Local energies for two electrons on an open chain of four sites

The bonds ⟨ij⟩ are 1–2, 2–3, 3–4. An up and a down electron hop with amplitude −t, and have energy U on the same site and V on bonded sites. Enclose the lowest eigenvalue E₀ for
  (a) t = 1 on 2–3 and 3 elsewhere; U = 12; V = 0
  (b) t = 1; U = 2; V = 0
  (c) t = 2; U = 12; V = 3

Bounds are rounded outwards (lower ones down, upper ones up). Percentages come from the rounded numbers as printed.

(a) Let ψ depend on the particles' sites, in the order named. No off-diagonal element is positive, so by Perron–Frobenius some ground state is nonnegative and has every symmetry. Up to the site permutation (1 4)(2 3), and exchanging the electrons, the amplitudes (with their weights) are ψ₁ on [1,1] (2), ψ₂ on [1,2] (4), ψ₃ on [1,3] (4), ψ₄ on [1,4] (2), ψ₅ on [2,2] (2), ψ₆ on [2,3] (2). The weight w counts the configurations that share an amplitude. H is symmetric for the squared norm Σ wψ², and ⟨H⟩ = Σ wψ(Hψ)/Σ wψ². On the amplitudes, H acts as
  (Hψ)₁ = 12ψ₁ − 6ψ₂
  (Hψ)₂ = −3ψ₁ − ψ₃ − 3ψ₅
  (Hψ)₃ = −ψ₂ − 3ψ₄ − 3ψ₆
  (Hψ)₄ = −6ψ₃
  (Hψ)₅ = −6ψ₂ + 12ψ₅ − 2ψ₆
  (Hψ)₆ = −6ψ₃ − 2ψ₅
The row sums are 6, −7, −7, −6, 4, −8, so E₀ ≥ −8 (Gershgorin).

For any positive ψ, the lowest level is a weighted average of the entry-by-entry ratios Hψ/ψ, as the overlap of ψ with that nonnegative ground state shows. So the least ratio is a lower bound (Barta), while ⟨H⟩ is an upper bound. ψ = (1, 2, 3, 3, 1, 3) gives Hψ = (0, −9, −20, −18, −6, −20), with ratios of about 0, −4.5, −6.67, −6, −6, −6.67. The least gives E₀ ≥ −20/3 ≥ −6.6667, and ⟨H⟩ = (−72 − 240 − 108 − 12 − 120)/(2 + 16 + 36 + 18 + 2 + 18) = −6.

ψ = (3, 7, 19, 18, 5, 20) gives Hψ = (−6, −43, −121, −114, −22, −124), with ratios of about −2, −6.14, −6.37, −6.33, −4.4, −6.2. The least gives E₀ ≥ −121/19 ≥ −6.3685, and ⟨H⟩ = (−36 − 1204 − 9196 − 4104 − 220 − 4960)/(18 + 196 + 1444 + 648 + 50 + 800) = −4930/789 ≤ −6.2484.

ψ = (8, 22, 69, 66, 15, 71) gives Hψ = (−36, −138, −433, −414, −94, −444), with ratios of about −4.5, −6.27, −6.28, −6.27, −6.27, −6.25. The least gives E₀ ≥ −433/69 ≥ −6.2754, and ⟨H⟩ = (−576 − 12144 − 119508 − 54648 − 2820 − 63048)/(128 + 1936 + 19044 + 8712 + 450 + 10082) ≤ −6.2634.

Hence −6.2754 ≤ E₀ ≤ −6.2634, a gap of 0.19% of the trial energy's depth below the best unsymmetrized configuration (at 0). Numerically (uncertified) E₀ ≈ −6.2641, so the lower bound has 94% of the slack.

(b) Now
  (Hψ)₁ = 2ψ₁ − 2ψ₂
  (Hψ)₂ = −ψ₁ − ψ₃ − ψ₅
  (Hψ)₃ = −ψ₂ − ψ₄ − ψ₆
  (Hψ)₄ = −2ψ₃
  (Hψ)₅ = −2ψ₂ + 2ψ₅ − 2ψ₆
  (Hψ)₆ = −2ψ₃ − 2ψ₅
The row sums are 0, −3, −3, −2, −2, −4, so E₀ ≥ −4.

ψ = (2, 3, 3, 2, 3, 4) gives Hψ = (−2, −8, −9, −6, −8, −12), with ratios of about −1, −2.67, −3, −3, −2.67, −3. The least gives E₀ ≥ −3, and ⟨H⟩ = (−8 − 96 − 108 − 24 − 48 − 96)/(8 + 36 + 36 + 8 + 18 + 32) = −190/69 ≤ −2.7536.

ψ = (3, 7, 9, 7, 8, 12) gives Hψ = (−8, −20, −26, −18, −22, −34), with ratios of about −2.67, −2.86, −2.89, −2.57, −2.75, −2.83. The least gives E₀ ≥ −26/9 ≥ −2.8889, and ⟨H⟩ = (−48 − 560 − 936 − 252 − 352 − 816)/(18 + 196 + 324 + 98 + 128 + 288) = −741/263 ≤ −2.8174.

ψ = (21, 50, 64, 46, 56, 85) gives Hψ = (−58, −141, −181, −128, −158, −240), with ratios of about −2.76, −2.82, −2.83, −2.78, −2.82, −2.82. The least gives E₀ ≥ −181/64 ≥ −2.8282, and ⟨H⟩ = (−2436 − 28200 − 46336 − 11776 − 17696 − 40800)/(882 + 10000 + 16384 + 4232 + 6272 + 14450) ≤ −2.8196.

Hence −2.8282 ≤ E₀ ≤ −2.8196, a gap of 0.31% of the trial energy's depth below the best unsymmetrized configuration (at 0). Numerically E₀ ≈ −2.81974, so the lower bound has 98% of the slack.

(c) Now
  (Hψ)₁ = 12ψ₁ − 4ψ₂
  (Hψ)₂ = −2ψ₁ + 3ψ₂ − 2ψ₃ − 2ψ₅
  (Hψ)₃ = −2ψ₂ − 2ψ₄ − 2ψ₆
  (Hψ)₄ = −4ψ₃
  (Hψ)₅ = −4ψ₂ + 12ψ₅ − 4ψ₆
  (Hψ)₆ = −4ψ₃ − 4ψ₅ + 3ψ₆
The row sums are 8, −3, −6, −4, 4, −5, so E₀ ≥ −6.

ψ = (1, 3, 6, 6, 2, 5) gives Hψ = (0, −9, −28, −24, −8, −17), with ratios of about 0, −3, −4.67, −4, −4, −3.4. The least gives E₀ ≥ −14/3 ≥ −4.6667, and ⟨H⟩ = (−108 − 672 − 288 − 32 − 170)/(2 + 36 + 144 + 72 + 8 + 50) = −635/156 ≤ −4.0705.

ψ = (2, 8, 20, 19, 6, 15) gives Hψ = (−8, −32, −84, −80, −20, −59), with ratios of about −4, −4, −4.2, −4.21, −3.33, −3.93. The least gives E₀ ≥ −80/19 ≥ −4.2106, and ⟨H⟩ = (−32 − 1024 − 6720 − 3040 − 240 − 1770)/(8 + 256 + 1600 + 722 + 72 + 450) = −6413/1554 ≤ −4.1267.

ψ = (8, 32, 83, 80, 23, 60) gives Hψ = (−32, −132, −344, −332, −92, −244), with ratios of about −4, −4.125, −4.14, −4.15, −4, −4.07. The least gives E₀ ≥ −4.15, and ⟨H⟩ = (−512 − 16896 − 114208 − 53120 − 4232 − 29280)/(128 + 4096 + 27556 + 12800 + 1058 + 7200) ≤ −4.1305.

Hence −4.15 ≤ E₀ ≤ −4.1305, a gap of 0.47% of the trial energy's depth below the best unsymmetrized configuration (at 0). Numerically E₀ ≈ −4.1307, so the lower bound has 99% of the slack.